What the relaxed density matrices get wrong

Example 1: CuH₂⁻ (singlet), in 6-31G*

CuH₂⁻, bent to 120°. Its nuclei are fixed at these points, in Å:
Cu 0 0 0.049
H2 0 1.308 −0.706
H3 0 −1.308 −0.706
We keep 14 electrons in 29 localized RHF/6-31G* orbitals, and freeze 18 core electrons. Filled in Hartree–Fock: 1 = dxy(Cu), 2 = dz²(Cu), 3 = dxz(Cu), 4 = dyz(Cu), 5 = dx²−y²(Cu), 6 = σ(Cu–H2), 7 = σ(Cu–H3). Empty: 8 = σ*(H2–Cu–H3). Outer (empty, and beyond the valence shells): 9–27 = s, px, py, pz, px′, py′, pz′, dxy, dyz, dz², dxz, dx²−y², f−3, f−2, f−1, f+0, f+1, f+2, f+3 on Cu; 28 = s on H2; 29 = s on H3.

H is the Hamiltonian in these orbitals, defined by its integrals rounded to doubles, and E₀ is its lowest singlet energy, in this finite basis and not the continuum. Energies are in millihartree, measured from the Hartree–Fock energy, rounded to −1639.68309 hartree. Hartree–Fock means the solution that our iterations reach, which need not be the lowest. Bounds are proved, rounding errors included, and other numbers are only computed. The bounds are rounded outwards, and the windows between them come from the printed numbers. A solve can stop short of its optimum, usually by under 0.1 millihartree, so two solves of the same program can differ slightly.

A lower bound L comes from a semidefinite program that writes H − L as a sum of squares, plus terms that vanish at this electron number and spin. The P, Q and G conditions supply the squares O†O in which O is a sum of terms a_p a_q (P), of terms a†_p a†_q (Q), or of terms a†_p a_q and a constant (G). The T2′ condition supplies (C + u)†(C + u) + (C + v)(C + v)†, whose three-body parts cancel. Here C is a sum of cubic terms a†_p a_q a_r, and u and v are sums of single annihilators. We use the doublet part of T2′, in which C has spin ½ and is a sum of terms E_pq a_r, where E_pq = a†_p↑ a_q↑ + a†_p↓ a_q↓. The dual program minimizes the energy over one- and two-electron density matrices that give the vanishing terms a zero mean and no allowed square a negative one. No real state need have these relaxed density matrices. A square's mean is a quadratic form in its coefficients, so each condition says that this form's matrix has no negative eigenvalue. To write it, we normal-order the terms with respect to Hartree–Fock, and count distinct products of spin-orbital operators as orthonormal.

An upper bound comes from a trial state, for which we try two or more choices of orbitals and starting point, suggested by a rough solve with T2′, and keep the most promising. Apart from the bound, we compute the state's second-order perturbation correction, from a random sample of its terms if there are too many to sum. After the rough solve, each solve starts near the trial state's density matrices or from an earlier solution, so a relaxed value that hardly affects the lower bound can stay too close to the trial state's.

A selected-CI trial state of about 2 million determinants in localized orbitals gives E₀ ≤ −316.6, and second-order perturbation theory would lower its energy by 2.2. In the tables of lower bounds, each row adds its own conditions to P, Q and G. Some rows restrict the index triples pqr of C, but not u and v. Occupied means filled in Hartree–Fock, and outer orbitals are the empty ones beyond the valence shells. Before the bound comes the lowest eigenvalue of the added matrix at the relaxed density matrices of P, Q and G, in thousandths. A negative eigenvalue is a violation, and any above −0.05 is shown as 0.
conditions | T2′ triples | lowest eigenvalue | E₀ ≥ | window
(a) P, Q and G alone | 0 | – | −383.2 | 66.6
(b) T2′ with at most one outer index | 4544 | −27.8 | −345.7 | 29.1
(c) T2′ in full | 24389 | −48.3 | −323.3 | 6.7

To see how each relaxation gets below the truth, we compare its density matrices with the trial state's, which are themselves only approximate. Write H as its Hartree–Fock energy plus the Fock operator and the repulsion, both normal-ordered with respect to Hartree–Fock. The class (pq|rs) holds the repulsion's terms that move one electron from q to p and another from s to r, and their adjoints, where f is a filled spin orbital and e an empty one. These are their means.
part of H | trial state | (a) | (b) | (c)
Fock operator | 339.4 | 519.2 | 447.4 | 377.8
(fe|fe), double excitations | −606.1 | −708.5 | −649.8 | −615.7
(fe|ef), exchange between a hole and a particle | 137.7 | 179.6 | 164.5 | 144.2
(ff|ee), attraction between a hole and a particle | −283.8 | −782.1 | −500.4 | −339.2
(ff|ff), scattering of two holes | 94.7 | 292.6 | 168.1 | 109.4
(ee|ee), scattering of two particles | 66.5 | 247.3 | 135.6 | 80.0
(ff|fe), a hole making a particle–hole pair | −70.2 | −136.4 | −109.7 | −85.5
(ee|fe), a particle making a particle–hole pair | 5.2 | 5.4 | −1.4 | 5.8
total, before rounding | −316.6 | −382.9 | −345.7 | −323.2

The Fock operator charges for moving electrons. These are the changes in occupation from Hartree–Fock, in thousandths, for some of the orbitals.
orbital | trial state | (a) | (b) | (c)
1 dxy(Cu) | −16 | −37 | −30 | −20
2 dz²(Cu) | −17 | −44 | −34 | −22
3 dxz(Cu) | −17 | −44 | −33 | −21
4 dyz(Cu) | −48 | −122 | −82 | −59
5 dx²−y²(Cu) | −89 | −152 | −124 | −112
6 σ(Cu–H2) | −49 | −92 | −75 | −60
8 σ*(H2–Cu–H3) | 92 | 207 | 142 | 118
9 outer s(Cu) | 16 | 31 | 26 | 20
10 outer px(Cu) | 16 | 44 | 41 | 22
16 outer dxy(Cu) | 11 | 14 | 12 | 12
21 outer f−3(Cu) | 2.2 | 2.8 | 2.7 | 2.3
28 outer s(H2) | 8 | 13 | 11 | 9

Next we sort the amplitudes ⟨a†_a↑ a†_b↓ a_j↓ a_i↑⟩ of the double excitations by their size in the trial state. The entries are the sums of their squares, in thousandths.
size (leaving out those under 0.0003) | number | trial state | (a) | (b) | (c)
over 0.03 | 11 | 19.8 | 35.6 | 26.0 | 21.0
0.01 to 0.03 | 129 | 41.8 | 67.1 | 55.6 | 44.1
0.003 to 0.01 | 576 | 15.4 | 41.3 | 26.6 | 18.1
0.001 to 0.003 | 1436 | 4.58 | 21.0 | 8.37 | 5.77
0.0003 to 0.001 | 2465 | 0.85 | 9.3 | 2.0 | 1.2

Last, in each class, some of the single means that P, Q and G get most wrong. Each is of a†_p↑ a†_r↓ a_s↓ a_q↑, normal-ordered and in thousandths, and comes after its coefficient (pq|rs) in H.

Double excitations:
p,q,r,s | (pq|rs) | trial state | (a) | (b) | (c)
4,11,4,11: dyz(Cu), outer py(Cu), dyz(Cu), outer py(Cu) | 34 | −24.4 | −40.9 | −28.6 | −24.9
5,8,5,8: dx²−y²(Cu), σ*(H2–Cu–H3), dx²−y²(Cu), σ*(H2–Cu–H3) | 50 | −57.8 | −74.9 | −65.8 | −59.3
5,10,6,10: dx²−y²(Cu), outer px(Cu), σ(Cu–H2), outer px(Cu) | 14 | −25.2 | −41.7 | −37.5 | −27.1
6,8,7,8: σ(Cu–H2), σ*(H2–Cu–H3), σ(Cu–H3), σ*(H2–Cu–H3) | −1 | 11.3 | 25.9 | 16.6 | 14.5
6,16,7,16: σ(Cu–H2), outer dxy(Cu), σ(Cu–H3), outer dxy(Cu) | 1 | −0.2 | −14.6 | −0.4 | −0.3
7,8,7,8: σ(Cu–H3), σ*(H2–Cu–H3), σ(Cu–H3), σ*(H2–Cu–H3) | 57 | −60.5 | −82.7 | −71.1 | −62.7
7,10,7,10: σ(Cu–H3), outer px(Cu), σ(Cu–H3), outer px(Cu) | 19 | −18.2 | −33.1 | −28.5 | −20.2
7,12,7,12: σ(Cu–H3), outer pz(Cu), σ(Cu–H3), outer pz(Cu) | 25 | −18.7 | −39.5 | −28.3 | −20.8

Exchange between a hole and a particle:
p,q,r,s | (pq|rs) | trial state | (a) | (b) | (c)
4,14,8,5: dyz(Cu), outer py′(Cu), σ*(H2–Cu–H3), dx²−y²(Cu) | −24 | −11.1 | −17.6 | −15.3 | −13.4
5,8,8,5: dx²−y²(Cu), σ*(H2–Cu–H3), σ*(H2–Cu–H3), dx²−y²(Cu) | 50 | 20.8 | 34.6 | 28.2 | 26.2

Attraction between a hole and a particle:
p,q,r,s | (pq|rs) | trial state | (a) | (b) | (c)
5,5,8,8: dx²−y²(Cu), dx²−y²(Cu), σ*(H2–Cu–H3), σ*(H2–Cu–H3) | 395 | −6.6 | −19.0 | −10.4 | −7.8
7,7,8,8: σ(Cu–H3), σ(Cu–H3), σ*(H2–Cu–H3), σ*(H2–Cu–H3) | 314 | −8.4 | −22.5 | −15.9 | −10.7
7,7,10,10: σ(Cu–H3), σ(Cu–H3), outer px(Cu), outer px(Cu) | 274 | −1.7 | −10.8 | −6.8 | −2.5

Scattering of two holes:
p,q,r,s | (pq|rs) | trial state | (a) | (b) | (c)
5,5,7,7: dx²−y²(Cu), dx²−y²(Cu), σ(Cu–H3), σ(Cu–H3) | 335 | 3.2 | 17.4 | 9.9 | 5.5
6,6,6,6: σ(Cu–H2), σ(Cu–H2), σ(Cu–H2), σ(Cu–H2) | 481 | 15.0 | 32.2 | 23.0 | 16.2
6,6,7,7: σ(Cu–H2), σ(Cu–H2), σ(Cu–H3), σ(Cu–H3) | 201 | 1.4 | 18.8 | 8.8 | 2.7

Scattering of two particles:
p,q,r,s | (pq|rs) | trial state | (a) | (b) | (c)
8,8,8,8: σ*(H2–Cu–H3), σ*(H2–Cu–H3), σ*(H2–Cu–H3), σ*(H2–Cu–H3) | 331 | 13.7 | 29.9 | 21.1 | 15.8
10,10,10,10: outer px(Cu), outer px(Cu), outer px(Cu), outer px(Cu) | 347 | 5.7 | 16.6 | 13.5 | 7.2

A hole making a particle–hole pair:
p,q,r,s | (pq|rs) | trial state | (a) | (b) | (c)
4,4,4,11: dyz(Cu), dyz(Cu), dyz(Cu), outer py(Cu) | −130 | 2.8 | 8.6 | 4.6 | 3.4
4,4,4,14: dyz(Cu), dyz(Cu), dyz(Cu), outer py′(Cu) | −115 | 2.8 | 7.4 | 5.4 | 3.7
4,4,5,8: dyz(Cu), dyz(Cu), dx²−y²(Cu), σ*(H2–Cu–H3) | 158 | −3.3 | −8.8 | −5.5 | −4.4
5,5,5,8: dx²−y²(Cu), dx²−y²(Cu), dx²−y²(Cu), σ*(H2–Cu–H3) | 169 | −9.6 | −19.7 | −15.2 | −12.6

A particle making a particle–hole pair:
p,q,r,s | (pq|rs) | trial state | (a) | (b) | (c)
4,11,8,8: dyz(Cu), outer py(Cu), σ*(H2–Cu–H3), σ*(H2–Cu–H3) | −22 | −4.5 | −12.1 | −7.0 | −5.7
5,8,8,8: dx²−y²(Cu), σ*(H2–Cu–H3), σ*(H2–Cu–H3), σ*(H2–Cu–H3) | 34 | 7.6 | 19.0 | 13.2 | 10.4
5,10,8,10: dx²−y²(Cu), outer px(Cu), σ*(H2–Cu–H3), outer px(Cu) | −23 | 6.9 | 14.1 | 10.5 | 8.5

With P, Q and G alone, 16 of the 25 errors here that have a nonzero coefficient lower the energy. Over whole classes, that relaxation's errors are 179.8 in the Fock operator, −102.4 in the double excitations, 41.9 in the exchange, −498.3 + 197.9 + 180.8 = −119.6 in the attraction and scattering together, and −66.2 + 0.2 = −66.0 in the last two classes.

Example 2: protonated hydrogen cyanide, in 6-31G*

The definitions and methods carry over from above, with every symbol now referring to this example.

Protonated hydrogen cyanide (CH₂N⁺, SMILES C#[NH+]). Its nuclei are fixed at these points, in Å:
C 0 0 0.6
N 0 0 −0.533
H3 0 0 1.675
H4 0 0 −1.548
We keep 10 electrons in 30 localized RHF/6-31G* orbitals, and freeze 4 core electrons. Filled in Hartree–Fock: 1 = σ(C–N), 2 = πx(C–N), 3 = πy(C–N), 4 = σ(C–H3), 5 = σ(N–H4). Empty: 6 = σ*(C–N), 7 = πx*(C–N), 8 = πy*(C–N), 9 = σ*(C–H3), 10 = σ*(N–H4). Outer (empty, and beyond the valence shells): 11–19 = s, px, py, pz, dxy, dyz, dz², dxz, dx²−y² on C; 20–28 = s, px, py, pz, dxy, dyz, dz², dxz, dx²−y² on N; 29 = s on H3; 30 = s on H4.

Energies are in millihartree, measured from the Hartree–Fock energy, rounded to −93.15737 hartree.

The T1 condition supplies C†C + CC† with C a sum of terms a_p a_q a_r. For a singlet, T1 and T2′ each split by the spin of C, into a doublet and a quartet part. The quartet part of T2′ has no u or v, so it is plain T2.

A selected-CI trial state of about 2 million determinants in localized orbitals gives E₀ ≤ −295.7, and second-order perturbation theory would lower its energy by 0.43. In the tables of lower bounds, each row adds its own conditions to P, Q and G. T2′ there means its doublet part.
conditions | T2′ triples | lowest eigenvalue | E₀ ≥ | window
(a) P, Q and G alone | 0 | – | −357.8 | 62.1
(b) T1 | – | −11.0 | −350.9 | 55.2
(c) T2′ with no outer index | 1000 | −11.7 | −352.5 | 56.8
(d) T2′ in full | 27000 | −22.6 | −298.1 | 2.4

part of H | trial state | (a) | (b) | (c) | (d)
Fock operator | 341.7 | 442.6 | 434.9 | 433.4 | 351.3
(fe|fe), double excitations | −570.3 | −695.3 | −681.0 | −683.4 | −576.0
(fe|ef), exchange between a hole and a particle | 115.3 | 149.1 | 144.3 | 143.8 | 116.8
(ff|ee), attraction between a hole and a particle | −339.2 | −660.0 | −608.7 | −579.4 | −354.3
(ff|ff), scattering of two holes | 86.9 | 212.7 | 195.7 | 178.9 | 91.5
(ee|ee), scattering of two particles | 99.1 | 237.1 | 209.9 | 200.5 | 104.0
(ff|fe), a hole making a particle–hole pair | −3.9 | −8.8 | −11.8 | −9.3 | −4.8
(ee|fe), a particle making a particle–hole pair | −25.5 | −35.3 | −34.4 | −36.8 | −26.4
total, before rounding | −295.8 | −357.8 | −351.1 | −352.4 | −298.0
A total can fall slightly below its proved lower bound, as the relaxed density matrices aren't fully converged.

These are the changes in occupation from Hartree–Fock, in thousandths, for some of the orbitals.
orbital | trial state | (a) | (b) | (c) | (d)
1 σ(C–N) | −25 | −30 | −29 | −30 | −25
2 πx(C–N) | −81 | −109 | −109 | −105 | −83
4 σ(C–H3) | −34 | −45 | −41 | −40 | −35
5 σ(N–H4) | −32 | −38 | −36 | −37 | −33
6 σ*(C–N) | 20 | 25 | 24 | 23 | 20
7 πx*(C–N) | 67 | 87 | 86 | 83 | 69
9 σ*(C–H3) | 17 | 23 | 22 | 20 | 18
10 σ*(N–H4) | 19 | 26 | 25 | 24 | 20
11 outer s(C) | 2.6 | 3.5 | 3.5 | 3.7 | 2.7
12 outer px(C) | 3.1 | 4.2 | 4.2 | 4.3 | 3.2
15 outer dxy(C) | 2.4 | 3.4 | 3.4 | 3.6 | 2.5
20 outer s(N) | 2.5 | 3.2 | 3.3 | 3.4 | 2.5
21 outer px(N) | 5.7 | 7.2 | 7.4 | 7.4 | 5.9
24 outer dxy(N) | 4.0 | 5.8 | 5.7 | 5.8 | 4.1
29 outer s(H3) | 1.7 | 2.1 | 2.2 | 2.4 | 1.8

Next we sort the amplitudes ⟨a†_a↑ a†_b↓ a_j↓ a_i↑⟩ of the double excitations by their size in the trial state.
size (leaving out those under 0.0003) | number | trial state | (a) | (b) | (c) | (d)
over 0.03 | 11 | 55.7 | 80.3 | 73.9 | 71.3 | 56.8
0.01 to 0.03 | 97 | 22.2 | 40.1 | 36.3 | 35.3 | 22.7
0.003 to 0.01 | 622 | 16.4 | 38.8 | 35.3 | 35.4 | 16.8
0.001 to 0.003 | 1085 | 3.69 | 9.16 | 7.63 | 8.84 | 3.85
0.0003 to 0.001 | 1168 | 0.48 | 2.3 | 1.9 | 2.2 | 0.51

Last, in each class, some of the single means that P, Q and G get most wrong.

Double excitations:
p,q,r,s | (pq|rs) | trial state | (a) | (b) | (c) | (d)
1,28,1,28: σ(C–N), outer dx²−y²(N), σ(C–N), outer dx²−y²(N) | 33 | −5.3 | −20.1 | −17.8 | −17.8 | −5.5
1,24,5,24: σ(C–N), outer dxy(N), σ(N–H4), outer dxy(N) | 19 | −3.5 | −16.2 | −16.0 | −16.1 | −3.6
2,7,2,7: πx(C–N), πx*(C–N), πx(C–N), πx*(C–N) | 149 | −117.5 | −141.7 | −136.8 | −135.5 | −118.9
2,7,3,8: πx(C–N), πx*(C–N), πy(C–N), πy*(C–N) | 119 | −75.8 | −92.4 | −87.4 | −85.7 | −76.8
4,7,4,7: σ(C–H3), πx*(C–N), σ(C–H3), πx*(C–N) | 45 | −26.0 | −45.6 | −31.5 | −34.3 | −26.6
5,10,5,10: σ(N–H4), σ*(N–H4), σ(N–H4), σ*(N–H4) | 160 | −68.3 | −85.1 | −79.7 | −80.1 | −68.9

Exchange between a hole and a particle:
p,q,r,s | (pq|rs) | trial state | (a) | (b) | (c) | (d)
2,7,8,3: πx(C–N), πx*(C–N), πy*(C–N), πy(C–N) | 119 | 14.4 | 16.5 | 16.1 | 15.8 | 14.0
3,8,6,4: πy(C–N), πy*(C–N), σ*(C–N), σ(C–H3) | −25 | −3.7 | −5.7 | −4.9 | −4.9 | −3.8
3,8,6,5: πy(C–N), πy*(C–N), σ*(C–N), σ(N–H4) | −30 | −3.3 | −5.0 | −4.5 | −4.4 | −3.4
3,7,7,3: πy(C–N), πx*(C–N), πx*(C–N), πy(C–N) | 15 | −2.9 | −5.3 | −4.3 | −4.3 | −2.9

Attraction between a hole and a particle:
p,q,r,s | (pq|rs) | trial state | (a) | (b) | (c) | (d)
2,2,7,7: πx(C–N), πx(C–N), πx*(C–N), πx*(C–N) | 529 | −18.3 | −29.9 | −26.2 | −26.5 | −19.3
2,3,8,7: πx(C–N), πy(C–N), πy*(C–N), πx*(C–N) | 19 | −7.7 | −14.3 | −12.5 | −12.6 | −8.6
4,4,7,7: σ(C–H3), σ(C–H3), πx*(C–N), πx*(C–N) | 462 | −2.1 | −11.4 | −7.0 | −5.6 | −2.4
5,5,8,8: σ(N–H4), σ(N–H4), πy*(C–N), πy*(C–N) | 439 | −1.7 | −6.4 | −5.5 | −4.2 | −1.8

Scattering of two holes:
p,q,r,s | (pq|rs) | trial state | (a) | (b) | (c) | (d)
1,1,4,4: σ(C–N), σ(C–N), σ(C–H3), σ(C–H3) | 405 | 0.7 | 8.4 | 7.2 | 6.2 | 0.9
3,3,4,4: πy(C–N), πy(C–N), σ(C–H3), σ(C–H3) | 369 | 2.4 | 12.6 | 8.4 | 7.8 | 2.8
4,4,4,4: σ(C–H3), σ(C–H3), σ(C–H3), σ(C–H3) | 722 | 10.8 | 18.4 | 17.1 | 15.6 | 11.0

Scattering of two particles:
p,q,r,s | (pq|rs) | trial state | (a) | (b) | (c) | (d)
7,7,7,7: πx*(C–N), πx*(C–N), πx*(C–N), πx*(C–N) | 553 | 16.8 | 28.0 | 24.3 | 23.2 | 17.5
7,7,8,8: πx*(C–N), πx*(C–N), πy*(C–N), πy*(C–N) | 509 | 8.1 | 15.8 | 11.7 | 11.0 | 8.5

A hole making a particle–hole pair:
p,q,r,s | (pq|rs) | trial state | (a) | (b) | (c) | (d)
1,3,4,8: σ(C–N), πy(C–N), σ(C–H3), πy*(C–N) | 29 | 0.0 | −2.1 | −1.5 | −0.2 | −0.1
1,2,5,7: σ(C–N), πx(C–N), σ(N–H4), πx*(C–N) | −33 | 0.2 | 2.8 | 1.8 | 0.6 | 0.2
1,8,5,3: σ(C–N), πy*(C–N), σ(N–H4), πy(C–N) | −18 | 0.1 | 2.0 | 1.2 | 0.5 | 0.2

A particle making a particle–hole pair:
p,q,r,s | (pq|rs) | trial state | (a) | (b) | (c) | (d)
1,10,8,25: σ(C–N), σ*(N–H4), πy*(C–N), outer dyz(N) | 14 | −0.1 | −0.8 | −0.9 | −0.9 | −0.1
3,8,7,21: πy(C–N), πy*(C–N), πx*(C–N), outer px(N) | −56 | 0.7 | 1.5 | 1.8 | 2.2 | 0.7
3,13,7,12: πy(C–N), outer py(C), πx*(C–N), outer px(C) | 35 | −0.6 | −1.3 | −1.4 | −1.2 | −0.7
3,22,8,22: πy(C–N), outer py(N), πy*(C–N), outer py(N) | −55 | 0.1 | 0.8 | 0.9 | 0.8 | 0.1

With P, Q and G alone, 18 of the 26 errors here that have a nonzero coefficient lower the energy. Over whole classes, that relaxation's errors are 100.9 in the Fock operator, −125.0 in the double excitations, 33.8 in the exchange, −320.8 + 125.8 + 138.0 = −57.0 in the attraction and scattering together, and −4.9 − 9.8 = −14.7 in the last two classes.